Second-order bounds on the occupation of 3a″ in nitrosyl fluoride

Nitrosyl fluoride, FNO, lies in the yz plane, with z pointing from N to O and F on the +y side. It has F–N = 1.48 Å, N–O = 1.14 Å and ∠FNO = 111°. Ĥ is the Coulomb Hamiltonian of 8 electrons (16 more are frozen) in 8 orbitals: 1a″² 9a′² 2a″² 10a′² of Hartree–Fock (RHF) in cc-pVDZ, and the span of their 4 most occupied MP2 natural virtuals. Its rounded integrals define a finite-basis problem, not the continuum one. Energies are in Eh, with totals counted from E(RHF) = −228.634 Eh. The Fock levels are 1a″ −0.738, 9a′ −0.624 (85% on F), 2a″ −0.615 (74% on F), 10a′ −0.508 (39% on O), 3a″ 0.164 (57% on N), 11a′ 0.392 (58% on N), 12a′ 1.287 and 4a″ 1.417. Percentages are uncertified weights of orbitals on atoms and, below, of vectors in excitations i → a of the RHF determinant (only the largest are listed).

ψ is the lowest of 900 ¹A′ states (in Cs), and A is the occupation of 3a″, the number of electrons in that orbital. Operators are projected on these states. Enclose ⟨A⟩ in ψ with a width quadratic in the error of the trial states φ: configuration interaction truncated by excitation rank. A sharp floor under the second level may be used. Bounds are rounded outwards. Widths are taken from the printed bounds; other table entries, intermediate steps and diagnostics use unrounded values.

As exceptions, shares of the width and ratios quoted in the text come from the printed numbers. The bound s on the sine of φ's angle to ψ is rounded up.

The one-electron matrix of A has the rounded eigenvalues 0 (×7), 1. Filling the unrounded ones from either end with 4 pairs gives A₋ = 0 ≤ A ≤ A₊ = 2. The second ¹A′ level (68% 2a″ → 3a″), rounded down, is β = 0.243. A verified Cholesky factorization of Ĥ − β plus a rank-one term proves that only ψ lies below it (this step needs the whole matrix, and is not timed below). Let E and a be the means in φ, r = (Ĥ − E)φ, σ = ‖r‖ and f = (A − a)φ. By Temple and Eckart, the sine of φ's angle to ψ is at most s = σ/√(σ² + (β − E)²).

For x ⊥ φ, subtracting [Ĥ, |x⟩⟨φ| − |φ⟩⟨x|] from A leaves ⟨A⟩ unchanged since ψ is an eigenstate (the hypervirial theorem). In φ, the mean becomes a′ = a − 2⟨r, x⟩ and the spread ρ = ‖f − Kx‖, where K is Ĥ − E projected off φ. Splitting ψ along and across φ then puts ⟨A⟩ between a′ ∓ 2sρ + s²(A∓ − a′ ∓ 2σ‖x‖), and solving Kx ≈ f removes the term linear in s.

CISDTQ5 has E = −0.1203 and σ = 0.02363, so s = 0.02363/√(0.02363² + 0.3633²) ≈ 0.0650. It has a = 0.08498, ‖f‖ = 0.3843 and ⟨r, f⟩ = 0. On f, K has mean 1.0848 and root mean square 1.1280, so the best multiple is x = (1.0848/1.1280²) f = 0.853 f, with ρ = 0.3843×√(1 − (1.0848/1.1280)²) ≈ 0.105. With x minimizing ρ among m vectors f, Kf, …:
m | ms | ρ | ‖x‖ | a′ | 2sρ | lower | upper
0 | – | 0.384 | 0 | 0.08498 | 0.0499 | 0.03 | 0.15
1 | 2 | 0.105 | 0.328 | 0.08498 | 0.0137 | 0.070 | 0.107
2 | 6 | 0.0664 | 0.354 | 0.08537 | 0.00862 | 0.076 | 0.103
4 | 9 | 0.0312 | 0.377 | 0.08517 | 0.00405 | 0.080 | 0.098
8 | 13 | 0.00779 | 0.396 | 0.08519 | 0.00101 | 0.083 | 0.095
16 | 18 | 0.000213 | 0.400 | 0.08520 | 2.77×10⁻⁵ | 0.0847 | 0.0934

At m = 16 the bounds are 0.08520 − 2.77×10⁻⁵ − 0.00421×(0.085 + 0.019) and 0.08520 + 2.77×10⁻⁵ + 0.00421×(1.915 + 0.019). The two terms in ρ are then 0.64% of the width, against 83% at m = 0. The last x is 28% 1a″² → 3a″², 27% 1a″ 2a″ → 3a″² and 14% 2a″² → 3a″², and its largest contributions to a′ − a are 3.7×10⁻⁵ (1a″² 9a′ 2a″ 10a′² → 3a″² 11a′² 12a′ 4a″), 3.3×10⁻⁵ (1a″² 9a′ 2a″² 10a′ → 3a″² 11a′ 12a′ 4a″²) and 3.0×10⁻⁵ (1a″ 9a′ 2a″² 10a′² → 3a″² 11a′² 12a′ 4a″).

Diagonalization gives 0.085222, from which these errors are counted. Each row uses the first m within 15% of its best width, and the last column divides its width by 0.0852, the distance from RHF's 0 to the uncertified true 0.0852 (A₋ or A₊ marks a bound no better than that):
φ | dimension | σ | s | error of a | of the last a′ | width at m = 0 | m used | lower | upper | relative width
RHF | 1 | 0.511 | 0.904 | −0.085 | −0.085 | 1.7 | 0 | A₋ | 1.7 | 20
CISD | 81 | 0.161 | 0.412 | −0.012 | −0.0027 | 0.70 | 4 | 0.02 | 0.46 | 5.2
CISDT | 289 | 0.151 | 0.388 | −0.010 | −0.0023 | 0.65 | 4 | 0.02 | 0.42 | 4.7
CISDTQ | 611 | 0.0294 | 0.0807 | −0.00038 | −4.3×10⁻⁵ | 0.14 | 16 | 0.084 | 0.098 | 0.16
CISDTQ5 | 819 | 0.0236 | 0.0650 | −0.00024 | −2.5×10⁻⁵ | 0.12 | 16 | 0.0847 | 0.0934 | 0.10
CISDTQ56 | 891 | 0.00216 | 0.00595 | −1.9×10⁻⁶ | −1.4×10⁻⁷ | 0.0093 | 16 | 0.085216 | 0.085292 | 0.00089

For RHF the commutator gains less than 15%. From CISD to CISDTQ56, s falls 69-fold, the plain width 75-fold and the corrected one 5800-fold. The largest changes of occupation from RHF are 1a″ −0.051, 2a″ −0.045, 10a′ −0.037, 3a″ +0.085 and 11a′ +0.038 (uncertified).

Changing F–N from 1.48 Å, with new orbitals, CISDTQ56 gives:
F–N | RHF | range | s | m | ρ | a′ | lower | upper
1.30 Å | 0 | [0, 2] | 0.0028 | 16 | 4.4×10⁻⁵ | 0.076645 | 0.076644 | 0.076660
1.70 Å | 0 | [0, 2] | 0.015 | 16 | 0.00021 | 0.08757 | 0.08754 | 0.08798
2.00 Å | 0 | [0, 2] | 0.032 | 16 | 0.00042 | 0.0854 | 0.0852 | 0.0874
2.40 Å | 0 | [0, 2] | 0.069 | 16 | 0.00059 | 0.0797 | 0.0791 | 0.0888

So ⟨A⟩ rises at each step up to 1.70 Å.